Density-matrix bounds for triplet NaAs as its bond stretches, (6e, 8o)

The bond length is set to r = 2.3, 2.75, 3.3, 4, 4.7, 5.5 and 6.9 Å. At each point H is the Coulomb Hamiltonian of 6 electrons in the 8 natural orbitals of a ³A₂ CASSCF/cc-pVDZ solution, with 19 inner orbitals (10 a₁, 1 a₂, 4 b₁, 4 b₂) kept full. This finite model is defined by its integrals in double precision, and its lower bounds say nothing about the continuum.

Orbitals at 2.75 Å (C2v labels; main atomic weights; outer means beyond the valence shells):
1 (a₁): As 4sσ
2 (a₁): σ; As 4p 79%, Na 3s 19%
3 (b₁), 4 (b₂): As 4pπ
5 (a₁): σ*; Na 3s 64%, As 4p 20%, non-valence 14%
6 (a₁): outer As dσ
7 (b₁), 8 (b₂): outer As dπ

E(r) is H's lowest triplet eigenvalue, in millihartree (mEh) from −2396.020 hartree. The correlation energy will mean its depth below Φ, the high-spin determinant of these orbitals with most weight in that state. How do the lower bounds hold up along this path, and what do they prove about its shape?

Energy bounds are rounded outwards (lower ones down, upper ones up). The gaps and percentages that follow come from the printed numbers.

⟨H⟩ is linear in the one- and two-electron density matrices (the moments), so its minimum under conditions that every state obeys is a lower bound, here certified in interval arithmetic. The minimizing moments are called the optimum. With annihilators a, occupations n = a†a and their total N, ⟨B†B⟩ ≥ 0 for any linear combination B of monomials aa (D), a†a† (Q) or a†a (G). For aaa (T1) or a†aa (T2), the three-electron terms cancel in ⟨B†B + BB†⟩ ≥ 0. With S_z = S = 1, the sum rules are ⟨X(N↑ − 4)⟩ = ⟨X(N↓ − 2)⟩ = ⟨XS₊⟩ = 0 for X = 1 or a†a.

Full CI gives the trial state Ψ (³A₂), which is numerically exact, so the gaps below are the lower bounds' own slack.
r | natural occupations | weight of Φ | correlation energy | E ≤
2.3 Å | 1.98 1.94 1.00 1.00 0.03 0.01 0.01 0.01 | 0.95 | 47.0 | −23.122
2.75 Å | 1.98 1.92 1.00 1.00 0.06 0.01 0.01 0.01 | 0.94 | 49.7 | −50.005
3.3 Å | 1.98 1.79 1.00 1.00 0.20 0.01 0.01 0.01 | 0.84 | 61.3 | −45.110
4 Å | 1.97 1.47 1.00 1.00 0.53 0.01 0.01 0.01 | 0.62 | 89.2 | −36.186
4.7 Å | 1.97 1.25 1.00 1.00 0.75 0.01 0.01 0.01 | 0.47 | 117 | −32.854
5.5 Å | 1.97 1.12 1.00 1.00 0.88 0.01 0.01 0.01 | 0.39 | 140 | −31.788
6.9 Å | 1.97 1.03 1.00 1.00 0.97 0.01 0.01 0.01 | 0.34 | 167 | −31.449
At 4.7 Å, 5.5 Å and 6.9 Å, Φ is a poor reference. It may lie well above the Hartree–Fock determinant, which would make the relative gaps there look smaller.

Lower bounds, with each gap as a share of the correlation energy:
r | DQ | DQG | DQG+T1 | DQG+T1+T2
2.3 Å | −179.7 (333%) | −30.59 (16%) | −27.64 (9.6%) | −23.251 (0.27%)
2.75 Å | −204.7 (311%) | −57.91 (16%) | −54.89 (9.8%) | −50.161 (0.31%)
3.3 Å | −196.4 (247%) | −54.42 (15%) | −51.14 (9.8%) | −45.339 (0.37%)
4 Å | −176.6 (157%) | −45.72 (11%) | −42.99 (7.6%) | −36.441 (0.29%)
4.7 Å | −167.4 (115%) | −42.05 (7.9%) | −39.58 (5.7%) | −33.098 (0.21%)
5.5 Å | −165.3 (95%) | −40.74 (6.4%) | −38.37 (4.7%) | −32.024 (0.17%)
6.9 Å | −163.7 (79%) | −40.29 (5.3%) | −37.99 (3.9%) | −31.683 (0.14%)
mean seconds | 0.2 | 0.4 | 0.8 | 6.5

Next is the DQG optimum, uncertified. An eigenvalue is the least value of a condition's mean square over B with coefficients of norm 1 (– if above −10⁻⁵).
r | DQG gap | largest difference from Ψ's occupations | T1 eigenvalue | T2 eigenvalue | gap closed by T1
2.3 Å | 7.468 | 0.065 | −0.0059 | −0.012 | 40%
2.75 Å | 7.905 | 0.037 | −0.0054 | −0.013 | 38%
3.3 Å | 9.31 | 0.033 | −0.0075 | −0.017 | 35%
4 Å | 9.534 | 0.0067 | −0.0076 | −0.014 | 29%
4.7 Å | 9.196 | 0.0096 | −0.0066 | −0.011 | 27%
5.5 Å | 8.952 | 0.010 | −0.0065 | −0.011 | 26%
6.9 Å | 8.841 | 0.0075 | −0.0063 | −0.012 | 26%

At 2.75 Å, Ψ has the leading weights |22110000⟩ 0.938, |20112000⟩ 0.020, |21111000⟩ 0.011 (digits are occupations of that point's natural orbitals, in order). The DQG optimum violates T2, for example on orbitals 1 [As 4sσ], 2 [σ], 5 [σ*] and 6 [outer As dσ]. Take B₁ = a†₅↓a₆↑a₁↑ and B₂ = a†₁↓a₂↑a₁↑ (braces are anticommutators).
rounded mean of | Ψ | DQG
{B₁†, B₁} = n₁↑(1−n₅↓)n₆↑ + (1−n₁↑)n₅↓(1−n₆↑) = n₅↓ − n₁↑n₅↓ + n₁↑n₆↑ − n₅↓n₆↑ | 0.0063 | 0.0029
{B₂†, B₂} = n₁↑(1−n₁↓)n₂↑ + (1−n₁↑)n₁↓(1−n₂↑) | 0.0072 | 0.0019
{B₁†, B₂} = [n₁↑ + (1−n₁↑)]a†₁↓a†₆↑a₅↓a₂↑ = a†₁↓a†₆↑a₅↓a₂↑ | −0.0025 | −0.0036
In the last column the cross term's size exceeds the Cauchy–Schwarz limit √(0.0029×0.0019) = 0.0023. For B = B₁ + B₂, ⟨B†B + BB†⟩ = 0.0029 + 0.0019 − 2×0.0036 = −0.0024, against 0.0085 in Ψ. Alone, this 2×2 block gives E ≥ −57.89, closing 0.3% of the gap.

That optimum also violates T1, for example on orbitals 1 [As 4sσ], 3 [As 4pπ], 6 [outer As dσ] and 7 [outer As dπ]. Take B₁ = a₇↑a₆↑a₃↓ and B₂ = a₇↑a₃↑a₁↓.
rounded mean of | Ψ | DQG
{B₁†, B₁} = n₃↓n₆↑n₇↑ + (1−n₃↓)(1−n₆↑)(1−n₇↑) = 1 − n₃↓ − n₆↑ − n₇↑ + n₃↓n₆↑ + n₃↓n₇↑ + n₆↑n₇↑ | 0.9781 | 0.9660
{B₂†, B₂} = n₁↓n₃↑n₇↑ + (1−n₁↓)(1−n₃↑)(1−n₇↑) | 0.0036 | −0.0003
{B₁†, B₂} = [n₇↑ + (1−n₇↑)]a†₃↓a†₆↑a₃↑a₁↓ = a†₃↓a†₆↑a₃↑a₁↓ | −0.0303 | −0.0366
The last column's −0.0003 for B₂ is already impossible, and the cross term makes it worse. For B = B₁ + 16B₂, ⟨B†B + BB†⟩ = 0.9660 − 256×0.0003 − 32×0.0366 = −0.2820, against 0.9301 in Ψ. Alone, this 2×2 block gains next to nothing.

At 4 Å, where the DQG gap is largest in mEh, Ψ has the leading weights |22110000⟩ 0.616, |21111000⟩ 0.205, |20112000⟩ 0.152. The DQG optimum violates T2, for example on orbitals 1 [As 4sσ], 2 [σ] and 5 [σ*]. Take B₁ = a†₁↓a₂↓a₂↑ and B₂ = a†₁↓a₅↓a₂↑.
rounded mean of | Ψ | DQG
{B₁†, B₁} = (1−n₁↓)n₂↑n₂↓ + n₁↓(1−n₂↑)(1−n₂↓) = n₁↓ − n₁↓n₂↑ − n₁↓n₂↓ + n₂↑n₂↓ | 0.1599 | 0.1434
{B₂†, B₂} = (1−n₁↓)n₂↑n₅↓ + n₁↓(1−n₂↑)(1−n₅↓) | 0.0593 | 0.0573
{B₁†, B₂} = [(1−n₁↓)n₂↑ − n₁↓(1−n₂↑)]a†₂↓a₅↓ = −(n₁↓ − n₂↑)a†₂↓a₅↓ | −0.0894 | −0.0943
In the last column the cross term's size exceeds the Cauchy–Schwarz limit √(0.1434×0.0573) = 0.0906. For B = 2B₁ + 3B₂, ⟨B†B + BB†⟩ = 4×0.1434 + 9×0.0573 − 12×0.0943 = −0.0423, against 0.1005 in Ψ. Alone, this 2×2 block gives E ≥ −45.69, closing 0.3% of the gap.

That optimum also violates T1, for example on orbitals 1 [As 4sσ], 2 [σ] and 6 [outer As dσ]. For B = a₆↑a₂↑a₁↑, {B†, B} = n₁↑n₂↑n₆↑ + (1−n₁↑)(1−n₂↑)(1−n₆↑) = 1 − n₁↑ − n₂↑ − n₆↑ + n₁↑n₂↑ + n₁↑n₆↑ + n₂↑n₆↑ has the mean 0.0023 in Ψ, but −0.0018 in that optimum. Alone, this inequality gains next to nothing.

At 6.9 Å, Ψ has the leading weights |22110000⟩ 0.340, |21111000⟩ 0.325, |20112000⟩ 0.308. The DQG optimum violates T1, for example on orbitals 3, 4 [As 4pπ] and 6 [outer As dσ]. For B = a₆↑a₄↑a₃↑, {B†, B} = n₃↑n₄↑n₆↑ + (1−n₃↑)(1−n₄↑)(1−n₆↑) = 1 − n₃↑ − n₄↑ − n₆↑ + n₃↑n₄↑ + n₃↑n₆↑ + n₄↑n₆↑ has the mean 0.005 in Ψ, but −0.002 in that optimum. Alone, this inequality gains next to nothing.

One point's lower bound and another's upper bound enclose E(6.9 Å) − E(2.75 Å), which the trial energies put at 18.556.
conditions | at least | at most | width over that
DQG | −40.29 − (−50.005) = 9.715 | −31.449 − (−57.91) = 26.461 | 90%
DQG+T1 | −37.99 − (−50.005) = 12.015 | −31.449 − (−54.89) = 23.441 | 62%
DQG+T1+T2 | −31.683 − (−50.005) = 18.322 | −31.449 − (−50.161) = 18.712 | 2.1%
DQG+T1+T2 proves that 2.75 Å is the lowest of these points in this orbital space, whereas DQG+T1 cannot rule out 3.3 Å.